Weighted clusters for the spin-1/2 ring-exchange model on the stacked square-kagome lattice, J = (1, 1, 1, 0.2), K = 0.3

Spins 1/2 sit on the infinite stacked square-kagome lattice (identical layers directly above each other). Its 3D cell has six sites (A1, A2, B1 to B4), and B2(0,1,0) is B2 shifted by (0,1,0) cells. Each cell's 18 bonds form four symmetry classes:
class 1, J₁ = 1: A1–B1, A1–B2(0,1,0), A1–B3, A1–B4(0,1,0), A2–B1(−1,0,0), A2–B2(−1,0,0), A2–B3, A2–B4 (in a layer, making sheets)
class 2, J₂ = 1: B1–B2, B1–B3, B2–B4, B3–B4 (in a layer, making squares)
class 3, J₃ = 1: A1–A1(0,0,1), A2–A2(0,0,1) (between layers, making chains)
class 4, J₄ = 0.2: B1–B1(0,0,1), B2–B2(0,0,1), B3–B3(0,0,1), B4–B4(0,0,1) (between layers, making chains)
H = Σ J Sᵢ·Sⱼ + K Σ R counts each bond once, with K = 0.3 and ħ = 1. Each cell has a term R on the ring B1–B2–B4–B3. It is the cyclic permutation of the four spins plus its inverse. Bound the ground-state energy per site, e.

Bounds are rounded outwards (lower ones down, upper ones up). Unless stated otherwise, gaps and percentages come from the printed numbers.

Let c₁, c₂, c₃, c₄ be the means of ⟨S·S⟩ over each class and r that of ⟨R⟩ over the rings. Then e = (4/3)c₁ + (2/3)c₂ + (1/3)c₃ + (2/15)c₄ + 0.05 r. One bond has S·S = −3/4, 1/4 at total spin 0, 1, with levels −0.75, 0.25 in classes 1, 2 and 3; −0.15, 0.05 in class 4. R lies between −2 and 2. Term by term, e ≥ −(7/3) × 0.75 − (2/3) × 0.15 − (1/6) × 0.6 = −1.9500.

Any state bounds e from above. These repeat a unit along the given cell vectors, perhaps with commuting or disjoint gates on top, so that interval arithmetic can evaluate them on the infinite lattice.
optimized unit | repeated by | e ≤
twelve unentangled spins | (1,0,1) (0,1,1) (0,0,2) | −0.3773
one 12-site cluster | (1,0,0) (0,1,0) (0,0,2) | −0.5682
one 12-site cluster joined by three 4-site gates | (1,0,0) (0,1,0) (0,0,2) | −0.5881

For Anderson's cluster bound, spread one cell's total couplings, 8 for c₁, 4 for c₂, 2 for c₃, 0.8 for c₄ and 0.3 for r, over the matching terms in a cluster, to make an operator W. Averaged over its symmetry copies, ⟨W⟩ = 6e in the ground state, so e ≥ λ/6 for its lowest eigenvalue λ. The weights can be tuned, and other terms added with weights that cancel over equivalent places, since neither changes that average. These are five of 31 clusters tried with tuned weights, each the best trade-off of bound and simplicity in its size range, except III, picked as a weaker contrast:
I, a class-1 bond with seven of its nine neighbours and one further site: A1, B1, B3, B2, A2(1,0,0), A1(0,0,1), A1(0,0,−1), B1(0,0,1), B1(0,0,−1), B4
II, a class-1 bond with its nine neighbours and one further site: A1, B1, B3, B2, A2(1,0,0), B2(0,1,0), A1(0,0,1), A1(0,0,−1), B1(0,0,1), B1(0,0,−1), B4(0,1,0), B4
III, a square with eight of its 14 neighbours: B1, B2, B2(0,0,1), B1(0,0,1), B3, B4, B3(0,0,1), B4(0,0,1), A1, A1(0,−1,0), A1(0,0,1), A1(0,−1,1)
IV, a triangle with ten of its twelve neighbours: A1, B1, B3, B2, B4, B2(0,1,0), B4(0,1,0), A1(0,0,1), A1(0,0,−1), B1(0,0,1), B1(0,0,−1), B3(0,0,1), B3(0,0,−1)
V, a triangle with its twelve neighbours and one further site: A1, B1, B3, B2, B4, A1(0,−1,0), A2, A2(1,0,0), B2(0,1,0), B4(0,1,0), A1(0,0,1), A1(0,0,−1), B1(0,0,1), B1(0,0,−1), B3(0,0,1), B3(0,0,−1)

The table has certified lower bounds on e, with the number of free weights in brackets. The gap is from a row's best bound to the best trial state's energy, relative to 0.6006, that state's depth below the infinite-temperature energy 0.0125.
cluster | sites | bonds by class | equal weights | tuned weights | added pair terms | added four-site terms | gap | seconds
I | 10 | 6+4+2+2 | −0.9593 | −0.6976 (7) | −0.6872 (16) | −0.6785 (104) | 15% | 3
II | 12 | 8+5+2+2 | −0.8748 | −0.6588 (10) | −0.6506 (25) | not run | 10% | 2
III | 12 | 8+8+2+4 | −0.7822 | −0.7412 (1) | −0.7399 (2) | −0.7215 (18) | 22% | 1
IV | 13 | 8+7+2+4 | −0.7518 | −0.6547 (6) | −0.6534 (9) | not run | 11% | 0.8
V | 16 | 14+7+2+4 | −0.7261 | −0.6485 (9) | −0.6422 (20) | not run | 9.0% | 26
On V, tuned weights close 56% of the gap from −0.7261 and added pair terms 4.6%. The 10 sites of I beat the 12 of III by 0.043.

Number the sites of V from 1 to 16. Each row's terms share its weight evenly.
for | terms | equal weight | mean in a ground state of that W | tuned weight
c₁ | 1–2, 1–3 | 8/7 | −0.064 | 3.713
c₁ | 1–9, 1–10 | 8/7 | 0.000 | 2.583
c₁ | 2–8, 3–7 | 8/7 | −0.157 | 0.616
c₁ | 4–6, 5–6 | 8/7 | −0.327 | 0.317
c₁ | 4–8, 5–7 | 8/7 | −0.303 | 0.388
c₁ | 11–13, 11–15, 12–14, 12–16 | 16/7 | −0.003 | 0.383
c₂ | 2–3 | 4/7 | −0.405 | 1.314
c₂ | 2–4, 3–5 | 8/7 | −0.223 | 1.698
c₂ | 4–5 | 4/7 | −0.055 | 0.101
c₂ | 9–10 | 4/7 | −0.750 | 0.716
c₂ | 13–15, 14–16 | 8/7 | −0.738 | 0.171
c₃ | 1–11, 1–12 | 2 | −0.492 | 2
c₄ | 2–13, 2–14, 3–15, 3–16 | 0.8 | −0.077 | 0.8
r | 2–4–5–3 | 0.3 | −1.808 | 0.3
Equal weights let c₂ be −0.750 on 9–10 but −0.055 on the equivalent 4–5. Tuning gives these two terms the weights 0.72 and 0.10, and both means become −0.242 in a mixture of the tuned W's lowest states. For total Sᶻ = 0, 1, 2, 3, 4, W's lowest levels are −3.8908, −3.8908, −3.8839, −3.7229, −3.5760, and no other sector goes below the least of them. With these rounded weights, interval Cholesky factorization proves W ≥ −3.8908, so e ≥ −0.6485.

That optimum still tells apart operators that the lattice makes equivalent. Added terms equalize the sets (a), (b) and (c) in turn, each the best of up to four tried, using seven of the eleven further free weights.
set | added terms | mean just before its turn | weight
(a) | S·S on 1–4, 1–5 | −0.087 | 0.674
(a) | S·S on 2–6, 3–6 | −0.139 | −0.261
(a) | S·S on 2–7, 3–8 | −0.137 | −0.087
(a) | S·S on 4–7, 5–8 | −0.180 | −0.326
(b) | S·S on 1–13, 1–14, 1–15, 1–16 | 0.117 | −1.087
(b) | S·S on 2–11, 2–12, 3–11, 3–12 | 0.120 | −0.151
(b) | S·S on 7–15, 7–16, 8–13, 8–14 | 0.147 | 0.04
(b) | S·S on 9–11, 9–12, 10–11, 10–12 | 0.126 | 1.198
(c) | S·S on 1–6 | 0.197 | −0.058
(c) | S·S on 7–8 | 0.229 | 0.058
The 14 earlier weights are now 3.384, 2.57, 0.883, 0.527, 0.483, 0.153, 1.341, 1.592, 0.313, 0.422, 0.332, 2, 0.8, 0.3. With this rounding, W ≥ −3.8553, so e ≥ −0.6426, a gain of 0.0059. With unrounded weights, the three steps bring 74%, 22% and 4% of the gain. The table's −0.6422 comes from a separate certificate, with all 20 free weights tuned to seven decimals.

The best lower bound is the table's entry for V with added pair terms, whose certificate isn't printed. So −0.6422 ≤ e ≤ −0.5881, which is 0.2108 to 0.2649 below the unentangled state's −0.3773. Diagonalizing 18 sites with periods (1,0,1) (0,1,1) (0,0,3) gives an uncertified −0.5477, which the upper bound rules out for the infinite lattice.
uncertified mean | optimum of cluster V | best trial state | difference × coefficient in e
c₁ | −0.1897 | −0.1639 | 0.0344
c₂ | −0.2407 | −0.2438 | −0.0021
c₃ | −0.3484 | −0.3027 | 0.0152
c₄ | −0.1542 | −0.0764 | 0.0104
r | −1.8415 | −1.9183 | −0.0038
The last column adds up to 0.0541, which is cluster V's gap.

Retuning cluster IV, without added terms, at other values of K gives these bounds, beside some of its uncertified means:
K | e ≥ | r
−0.3 | −0.6879 | 1.77
−0.1 | −0.6310 | 1.60
0.1 | −0.6021 | −0.83
0.5 | −0.7171 | −1.90
0.7 | −0.7811 | −1.93
1.1 | −0.9111 | −1.96
Used as a trial state at another K, the original ground state has energy e + ((1/6)r)(K − 0.3), which can't be below that row's bound. Since e ≤ −0.5881, K = 0.1 gives r ≤ (−0.6021 + 0.5881)/(−1/30) ≤ 0.420.